Sturmian bounds for HeH₅⁶⁺ as a piece of the triangular lattice

Nuclei 1–6, of charges 1, 2, 1, 1, 1, 1, are fixed in the xy plane at (0,0), (1,1), (2,0), (2,2), (4,2) and (6,2), with x in units of 0.25 and y in units of 0.25√3. An electron in ℝ³, at distances r₁, …, r₆ from them, has H = −½Δ − 1/r₁ − 2/r₂ − 1/r₃ − 1/r₄ − 1/r₅ − 1/r₆ in atomic units. We enclose its ground energy E.

Bounds are rounded outwards (lower ones down, upper ones up), and the ratios Mv/v up for E's lower bound and down for its upper one. Gaps and percentages of −E come from the printed bounds.

The point group is Cs, and no two sites are equivalent. The table gives the distances Rᵢⱼ, the potential of the other charges Zⱼ, and ⟨H⟩ (rounded up) in each nucleus's own 1s orbital. Distances, overlaps and matrices are shown rounded, but used unrounded.
site | to 1 | to 2 | to 3 | to 4 | to 5 | to 6 | Σ Zⱼ/Rᵢⱼ | 1s energy
1 | 0 | 0.5 | 0.5 | 1 | 1.32 | 1.73 | 8.33 | −5.07
2 | 0.5 | 0 | 0.5 | 0.5 | 0.866 | 1.32 | 7.91 | −8.17
3 | 0.5 | 0.5 | 0 | 0.866 | 1 | 1.32 | 8.91 | −5.32
4 | 1 | 0.5 | 0.866 | 0 | 0.5 | 1 | 9.15 | −5.42
5 | 1.32 | 0.866 | 1 | 0.5 | 0 | 0.5 | 8.07 | −5.20
6 | 1.73 | 1.32 | 1.32 | 1 | 0.5 | 0 | 5.85 | −4.54
Site 2 gives E ≤ −8.17, and merging all 7 units of charge gives E ≥ −24.5.

In the inner product of −½Δ + k²/2, k/rᵢ = Σₙ Pᵢₙ/n, where Pᵢₙ projects on the n² Sturmians of shell n about site i (hydrogen orbitals, all with exponent k). So H ≥ −k²/2 exactly when K = Σ ZᵢPᵢₙ/n is at most k (Birman–Schwinger). Past shell N, replacing 1/n by 1/(N+1) raises K and gives a lower bound on E, while replacing it by 0 gives an upper bound. As Σₙ Pᵢₙ = 1, either leaves a finite matrix.

For N = 1, K ≤ 3.5 + ½Σ ZᵢPᵢ₁, and that sum's nonzero eigenvalues are those of Mᵢⱼ = S(Rᵢⱼ)Zⱼ, with the overlap S(R) = (1+kR)e^(−kR). For a positive v, the top one lies between the least and greatest (Mv)ᵢ/vᵢ (Collatz–Wielandt). At k = 4.8, S(0.5) = 0.308, S(0.866) = 0.081, S(1) = 0.048, S(1.32) = 0.013 and S(1.73) = 0.0023. Here are M and a v:
M | 1 | 2 | 3 | 4 | 5 | 6 | v | Mv/v
1 | 1 | 0.617 | 0.308 | 0.048 | 0.013 | 0.002 | 3 | 2.394
2 | 0.308 | 2 | 0.308 | 0.308 | 0.081 | 0.013 | 5 | 2.591
3 | 0.308 | 0.617 | 1 | 0.081 | 0.048 | 0.013 | 3 | 2.454
4 | 0.048 | 0.617 | 0.081 | 1 | 0.308 | 0.048 | 3 | 2.379
5 | 0.013 | 0.161 | 0.048 | 0.308 | 1 | 0.308 | 2 | 2.112
6 | 0.002 | 0.026 | 0.013 | 0.048 | 0.308 | 1 | 1 | 1.934
So K ≤ 3.5 + 2.591/2 ≤ 4.8, and E ≥ −11.52.
For the upper bound, K ≥ Σ ZᵢPᵢ₁. At k = 3.2, S(0.5) = 0.525, S(0.866) = 0.236, S(1) = 0.171, S(1.32) = 0.076 and S(1.73) = 0.026. Here are M and a v:
M | 1 | 2 | 3 | 4 | 5 | 6 | v | Mv/v
1 | 1 | 1.050 | 0.525 | 0.171 | 0.076 | 0.026 | 7 | 3.257
2 | 0.525 | 2 | 0.525 | 0.525 | 0.236 | 0.076 | 10 | 3.235
3 | 0.525 | 1.050 | 1 | 0.236 | 0.171 | 0.076 | 7 | 3.404
4 | 0.171 | 1.050 | 0.236 | 1 | 0.525 | 0.171 | 7 | 3.330
5 | 0.076 | 0.472 | 0.171 | 0.525 | 1 | 0.525 | 5 | 3.234
6 | 0.026 | 0.152 | 0.076 | 0.171 | 0.525 | 1 | 2 | 4.026
So K reaches 3.234 ≥ 3.2, and E ≤ −5.12.

More shells, with k tuned, give these bounds in interval arithmetic. Only functions invariant under Cs are needed, as the ground state is positive.
N | functions | tail 7/(N+1) | lower | upper | gap/(−E) | time
1 | 6 | 7/2 | −11.4 | −5.2 | 68% | 30 ms
2 | 24 | 7/3 | −9.60 | −7.55 | 23% | 20 ms
3 | 60 | 7/4 | −9.25 | −8.53 | 7.9% | 20 ms
4 | 120 | 7/5 | −9.15 | −8.87 | 3.1% | 30 ms
6 | 336 | 1 | −9.102 | −9.031 | 0.78% | 90 ms
8 | 720 | 7/9 | −9.091 | −9.063 | 0.31% | 0.4 s
11 | 1716 | 7/12 | −9.086 | −9.075 | 0.12% | 2.8 s
From N = 6 to 11 the gap falls like N^−3.1. The upper bound passes site 2's −8.17 by N = 3. An uncertified Ritz calculation in 303 Gaussians gives −9.082.

A cut only misprices the weight beyond it. Here, uncertified, are the N = 11 trial state's weights ⟨Pᵢₙ⟩ in percent, the Gaussians' ⟨1/rᵢ⟩ = −∂E/∂Zᵢ, and the same derivative of the N = 2 lower bound.
site | n=1 | 2 | 3 | 4 | 5 | 6 | n>6 | ⟨1/rᵢ⟩ | at N=2
1 | 24.8 | 45.2 | 22.3 | 4.6 | 1.3 | 0.6 | 1.2 | 1.70 | 1.95
2 | 73.3 | 23.3 | 2.5 | 0.5 | 0.1 | 0.1 | 0.2 | 2.60 | 2.99
3 | 33.3 | 47.3 | 14.6 | 2.4 | 0.9 | 0.5 | 1.0 | 1.89 | 2.07
4 | 33.4 | 44.2 | 16.2 | 3.5 | 1.3 | 0.5 | 0.9 | 1.88 | 1.95
5 | 12.6 | 31.6 | 33.8 | 12.7 | 4.2 | 2.0 | 3.1 | 1.34 | 1.45
6 | 1.8 | 10.2 | 26.5 | 30.6 | 15.0 | 6.1 | 9.8 | 0.858 | 1.17
So ⟨−½Δ⟩ ≈ −9.082 + 1.70 + 2×2.60 + 1.89 + 1.88 + 1.34 + 0.858 ≈ 3.8. Cutting only some sites from 8 shells to 2 drops the lower bound from −9.091 to −9.345 for {6} (2.8% of −E), −9.179 for {5} (0.97%), −9.122 for {1} (0.34%), −9.118 for {4} (0.30%), −9.113 for {3} (0.24%) and −9.100 for {2} (0.099%).

Changing the charge of {3}, at N = 8:
charge | E
0.25 | [−7.765, −7.739]
0.5 | [−8.187, −8.161]
0.75 | [−8.629, −8.601]
1 | [−9.091, −9.063]
1.25 | [−9.577, −9.548]
1.5 | [−10.089, −10.057]
E is concave in it, with slope −⟨1/r₃⟩. So the chords from 1 to 0.5 and 1.5 prove 1.7 ≤ ⟨1/r₃⟩ ≤ 2.06.